Exactly solvable pieces for the spin-3/2 Heisenberg model on an eight-coordinated cubic net

Spins 3/2 sit on an infinite eight-coordinated cubic net. Its 3D cell has six sites (A1 to A6), and A2(1,1,1) is A2 shifted by (1,1,1) cells. Each cell's 24 bonds are equivalent, with J = 1: A1–A2, A1–A2(1,1,1), A1–A4, A1–A4(0,−1,0), A1–A5, A1–A5(−1,0,0), A1–A6, A1–A6(0,0,1), A2–A3, A2–A3(0,−1,0), A2–A4(0,−1,−2), A2–A4(−1,−1,−2), A2–A5(−1,1,0), A2–A5(−1,1,−1), A3–A4(1,1,0), A3–A4(1,1,−1), A3–A5(0,1,−1), A3–A5(1,2,0), A3–A6, A3–A6(−1,0,0), A4–A6(−2,0,0), A4–A6(−1,1,1), A5–A6(−1,−1,−1), A5–A6(−1,−2,−1).
H = Σ J Sᵢ·Sⱼ counts each bond once, with ħ = 1. Bound the ground-state energy per site, e.

Decimal bounds are rounded outwards (lower ones down, upper ones up). Gaps and percentages come from the printed numbers.

Let c be the mean of ⟨S·S⟩ over the bonds. There are 4 bonds per site, so e = 4c. An operator inequality on a small piece, averaged over its symmetry copies, constrains c in any state. Minimizing e under such constraints gives a lower bound. A piece's sites are numbered as listed, and a sum of spins shares its letter with its quantum number.

Single bonds allow −15/4 ≤ c ≤ 9/4, so e ≥ −15, with the optimum c = −15/4.

Stars.
(a) On the eight-arm star {A1, A2, A4, A5, A6, A4(0,−1,0), A5(−1,0,0), A6(0,0,1), A2(1,1,1)}, K = S₂+…+S₉ and T = S₁+K give S₁·K = (1/2)T(T+1) − (1/2)K(K+1) − 15/8, with minimum −39/2 at (K, T) = (12, 21/2) (next −18 at (11, 19/2), then −33/2 at (10, 17/2)). Its eight bonds give 8c ≥ −39/2, which the last optimum's −30 violates.
By (a), e = (1/2)(8c) ≥ −39/4, now at c = −39/16.

Complete multipartite pieces.
(b) On the square {A1, A3, A2, A6} (opposite corners first), K = S₁+S₂, L = S₃+S₄ and T = K+L give K·L = (1/2)T(T+1) − (1/2)L(L+1) − (1/2)K(K+1), with minimum −12 at (K, L, T) = (3, 3, 0) (next −11 at (3, 3, 1)). Its four bonds give 4c ≥ −12, which the last optimum's −39/4 satisfies.
They gain nothing, as c = −39/16 still satisfies the one inequality kept for these pieces.

Trial states give upper bounds.
Point the spins in a plane, with A1 at 0°, A2 at 110°, A3 at 285°, A4 at 255°, A5 at 255°, A6 at 180°, and turn them by 70°, 70° and 290° per cell along the three axes. Then c = (3/8)cos 105° + (3/8)cos 110° + (3/4)cos 145° + (3/8)cos 175° + (3/8)cos 180°, so e ≤ −6.3530.
Put A4 and A5 down and A1, A2, A3 and A6 up in every cell. Then 16 of 24 bonds are antiparallel, so c = −3/4 and e ≤ −3.
On each antiparallel bond, with i up and j down, now apply exp(−2iθ SˣᵢSʸⱼ), and write s = sin θ, u = cos θ. These gates commute, and a partner of spin S shortens a site's mean spin by u^(2S). Summing 2S over a site's partners gives m = 12 (A1, A2, A3, A6) and 24 (A4, A5). With g = uᵐ⁻¹, a gated bond's ⟨S·S⟩ is multiplied by gᵢgⱼ + s(gᵢ + gⱼ), and any other's by u^(2S) for each partner that its ends don't share:
  c = (3/4)u²⁴ − (3/2)u³⁴ − (3/2)su¹¹ − (3/2)su²³
At s = 0.09, c ≈ −0.87809 and e ≤ −3.5123.

Each row keeps the pieces above it, except in the last column. Gaps run from the exact fractions above to the −6.3530 of the coplanar state, relative to its magnitude.
pieces added | inequalities kept for these pieces (the strongest for each left side) | e ≥ | gap | e ≥ from these and single bonds
single bonds | 2 | −15.0000 | 136% | −15.0000
stars | 1 | −9.7500 | 53% | −9.7500
complete multipartite pieces | 1 | −9.7500 | 53% | −12.0000
The last column also rests on:
  for complete multipartite pieces, e = (4c) ≥ −12

So −9.7500 ≤ e ≤ −6.3530.